A sum of squares for two coupled anharmonic coordinates

(a) A particle in two dimensions has H = −∇² + V with V = 2x⁴ + 2x²y² + y⁴/4 + 9x² (ħ²/2m = 1). E₀ is its lowest energy. Enclose E₀ between a sum of squares and a Gaussian.
(b) As in (a), with V = 4x⁴ + 2x²y² + y⁴/4 + 9x².

Bounds are rounded outwards (lower ones down, upper ones up). Gaps and percentages come from the rounded numbers as printed.

(a) For any real vector field W, H = ΣAᵢ†Aᵢ + U with Aᵢ = ∂ᵢ + Wᵢ and U = V + div W − |W|². So E₀ ≥ min U.

W = (x, y) has div W = 2 and |W|² = x² + y², so
  U = 2x⁴ + 2x²y² + y⁴/4 + 8x² − y² + 2
    = 2(x² − y²/4 + 1/2)² + (1/8)(y² − 2)² + 3x²y² + 6x² + 1
and E₀ ≥ 1.

W = (13x/4, 3y/4) has div W = 4 and |W|² = 169x²/16 + 9y²/16, so
  U = 2x⁴ + 2x²y² + y⁴/4 − 25x²/16 − 9y²/16 + 4
    = 2(x² + 5y²/16 − 25/64)² + (7/128)(y² − 19/28)² + 3x²y²/4 + 411/112
and E₀ ≥ 411/112 > 3.669.

Upper bound. Let ψ² be Gaussian with variances (α, β) and mean 0, so that its kinetic energy is 1/(4α) + 1/(4β). Here ⟨V⟩ = 6α² + 2αβ + 3β²/4 + 9α. With α = 5/32 and β = 1/2, E₀ ≤ (8/5 + 1/2) + (75/512 + 5/32 + 3/16 + 45/32) = 10231/2560 < 3.997.

So 3.669 ≤ E₀ ≤ 3.997, a gap of 8.3% of the zero-point energy. Numerically (uncertified) E₀ ≈ 3.9742. On the same scale the lower bounds 1.000 and 3.669 miss it by 75% and 7.7%, and the upper by 0.57%.

(b) W = (x, y) has div W = 2 and |W|² = x² + y², so
  U = 4x⁴ + 2x²y² + y⁴/4 + 8x² − y² + 2
    = 4(x² − y²/8 + 1/4)² + (3/16)(y² − 2)² + 3x²y² + 6x² + 1
and E₀ ≥ 1.

W = (17x/5, 4y/5) has div W = 21/5 and |W|² = 289x²/25 + 16y²/25, so
  U = 4x⁴ + 2x²y² + y⁴/4 − 64x²/25 − 16y²/25 + 21/5
    = 4(x² + y²/4 − 8/25)² + 2369/625
and E₀ ≥ 2369/625 > 3.790.

Upper bound. Here ⟨V⟩ = 12α² + 2αβ + 3β²/4 + 9α. With α = 1/8 and β = 1/2, E₀ ≤ (2 + 1/2) + (3/16 + 1/8 + 3/16 + 9/8) = 33/8 = 4.125.

So 3.790 ≤ E₀ ≤ 4.125, a gap of 8.2% of the zero-point energy. Numerically (uncertified) E₀ ≈ 4.0919. On the same scale the lower bounds 1.000 and 3.790 miss it by 76% and 7.4%, and the upper by 0.81%.